Cutting a C₁₇H₁₃ cation with three hexagons into fragments: lower bounds in the Hubbard model

The neutral parent is C₁₇H₁₃, with the SMILES [CH2]C(=C)c1c2ccccc2cc2ccccc12. Its 17 carbons, numbered in that order, have one π orbital each, and the 19 bonds are 1–2–3, 4–5–…–17, 2–4, 4–17, 5–10 and 12–17. The Hamiltonian is H = −t Σ hᵢⱼ + U Σ nᵢ↑nᵢ↓, where hᵢⱼ = Σσ (c†ᵢσ cⱼσ + h.c.) hops along a bond. Here t = 1 and U = 3, so energies are in units of t.

We bound E₀, the lowest energy of this finite lattice model with 16 π electrons, using interacting pieces of at most six atoms.

Bounds are rounded outwards (lower ones down, upper ones up), unless marked “about”. Gaps and percentages come from the printed numbers.

From above, the best determinant found, with Sᶻ = 1, gives −11.838 and a matrix-product state of bond dimension 200 gives E₀ ≤ −13.678, with a hopping energy of −19.9. For a lower bound, put xᵢ = nᵢ − 1 and qᵢ = xᵢ²/2. Since Σxᵢ = −1, the on-site terms equal 3Σqᵢ − 1.5, and any multiple μ(Σxᵢ + 1) can be subtracted. If H is cut into pieces, E₀ is at least the sum of their lowest eigenvalues, each taken over all electron numbers N and spins S (Anderson's bound).

Start with the hexagons with linking pieces. A linking piece is a bond that those rings miss, with its neighbours if that makes at most six. Each term is shared equally among those of the four pieces that contain it. Here μ = −1.2, which leaves a constant of −0.3. Like pieces share a row.

piece | how many | N, S | energy ≥
−(h₁₂ + h₂₃ + h₂₄) − 0.5(h₄₅ + h₄,₁₇) + 3(q₁ + q₂ + q₃) + 1.5q₄ + q₅ + q₁₇ + 1.2(x₁ + x₂ + x₃) + 0.6x₄ + 0.4(x₅ + x₁₇) | 1 | 4, 0 | −3.212
−0.5(h₄₅ + h₄,₁₇ + h₅,₁₀ + h₁₂,₁₇) − (h₁₀,₁₁ + h₁₁,₁₂) + 1.5(q₄ + q₁₀ + q₁₂) + q₅ + q₁₇ + 3q₁₁ + 0.6(x₄ + x₁₀ + x₁₂) + 0.4(x₅ + x₁₇) + 1.2x₁₁ | 1 | 6, 0 | −3.424
−(h₅₆ + h₆₇ + h₇₈ + h₈₉ + h₉,₁₀) − 0.5h₅,₁₀ + q₅ + 3(q₆ + q₇ + q₈ + q₉) + 1.5q₁₀ + 0.4x₅ + 1.2(x₆ + x₇ + x₈ + x₉) + 0.6x₁₀ | 2 | 6, 0 | −4.556

So E₀ ≥ −0.3 − 3.212 − 3.424 − 2×4.556 = −16.048. The pieces' ground states disagree: ⟨h₅,₁₀⟩ is 0.88 in {5, 6, 7, 8, 9, 10} but 1.14 in {4, 5, 10, 11, 12, 17} (the symmetry-averaged trial state has 0.95), and ⟨q₅⟩ is 0.172 in {4, 5, 10, 11, 12, 17} but 0.231 in {1, 2, 3, 4, 5, 17} (the trial state has 0.174). Moving a little of a term to the piece where it contributes the higher energy raises the sum.

The next table tunes the shares, then adds a free-electron piece that spans the whole graph (its minimum is −Σ|one-electron levels|), and then lets overlapping pieces trade terms Sᵢ·Sⱼ, xᵢxⱼ and longer hops that cancel in the sum. Each entry has its own tuned μ. A piece that lies inside a larger one is dropped.

pieces | how many | atoms in each | equal | tuned | free piece | trades | gap/hopping energy | seconds
bonds | 19 | 2 | −27.28 | −27.14 | −19.89 | −19.89 | 31% | 2.3
stars (an atom and its neighbours) | 15 | 3–4 | −17.23 | −16.09 | −16.09 | −15.87 | 11% | 4.2
connected triples | 27 | 3 | −19.18 | −18.39 | −17.33 | −16.99 | 17% | 6.7
hexagons with linking pieces | 4 | 6 | −15.85 | −15.60 | −15.37 | −15.17 | 7.5% | 16
connected sets of four | 44 | 4 | −19.35 | −15.75 | −15.75 | −15.32 | 8.3% | 25
bonds with all their neighbours | 17 | 4–6 | −17.26 | −15.43 | −15.43 | −14.85 | 5.9% | 35

For the bonds with all their neighbours, the three steps remove 51%, 0% and 16% of the equal shares' gap. Without the free piece, the tuned bonds do worse than simply dropping U, which gives about −22.54.

Here is a whole certificate on the bonds with all their neighbours, with the shares from the column “tuned” rounded. Here μ = −0.65, which leaves a constant of −0.85. Four pieces are left with no terms. Copies are images under the symmetries of H. A piece's slack is its mean in the symmetry-averaged trial state less its bound.

piece | copies | N, S | energy ≥ | slack
−(h₁₂ + h₂₃ + h₂₄) − 0.4(h₄₅ + h₄,₁₇) + 3(q₁ + q₂ + q₃) + 2.2q₄ + 0.15(q₅ + q₁₇) + 0.65(x₁ + x₂ + x₃) + 0.45x₄ + 0.05(x₅ + x₁₇) | 1 | 5, 1/2 | −2.630 | 0.233
−0.6h₄₅ − 0.95h₅₆ − 0.45h₅,₁₀ − 0.4h₆₇ + 0.4q₄ + 2.6q₅ + 2.25q₆ + 0.35q₇ + 0.15q₁₀ + 0.1x₄ + 0.55x₅ + 0.3x₆ + 0.15x₇ | 2 | 5, 1/2 | −1.861 | 0.281
−0.05(h₅₆ + h₇₈) − 0.1h₆₇ + 0.25q₆ + 0.2q₇ + 0.05q₈ + 0.05(x₆ + x₇) | 2 | 4, 0 | −0.185 | 0.027
−0.4h₅,₁₀ − 0.3h₈₉ − 0.75h₉,₁₀ − 0.6h₁₀,₁₁ + 0.2q₅ + 0.15q₈ + 1.95q₉ + 2.1q₁₀ + 0.75q₁₁ + 0.05x₅ + 0.15(x₈ + x₁₁) + 0.3x₉ + 0.45x₁₀ | 2 | 4, 0 | −1.552 | 0.212
−0.15h₅,₁₀ − 0.2h₉,₁₀ − 0.3h₁₀,₁₁ − 0.1h₁₁,₁₂ + 0.05(q₅ + q₁₂) + 0.15q₉ + 0.7q₁₀ + 0.75q₁₁ + 0.15x₁₀ + 0.175x₁₁ + 0.05x₁₂ | 2 | 5, 1/2 | −0.596 | 0.097
−0.5h₆₇ − 0.9h₇₈ − 0.65h₈₉ + 0.5q₆ + 2.4q₇ + 2.6q₈ + 0.7q₉ + 0.3x₆ + 0.45x₇ + 0.5x₈ + 0.35x₉ | 2 | 4, 0 | −1.695 | 0.156
−0.05(h₇₈ + h₈₉ + h₉,₁₀) + 0.05q₇ + 0.2(q₈ + q₉) | 2 | 4, 0 | −0.135 | 0.036

So E₀ ≥ −0.85 − 2.630 − 2×1.861 − 2×0.185 − 2×1.552 − 2×0.596 − 2×1.695 − 2×0.135 = −15.528. The slacks of all copies add up to 1.851, which is this certificate's gap up to rounding, and 30% of that lies in the piece on {4, 5, 6, 7, 10} and its image. The best entry in the table of all the cuts gives −14.85 ≤ E₀ ≤ −13.678.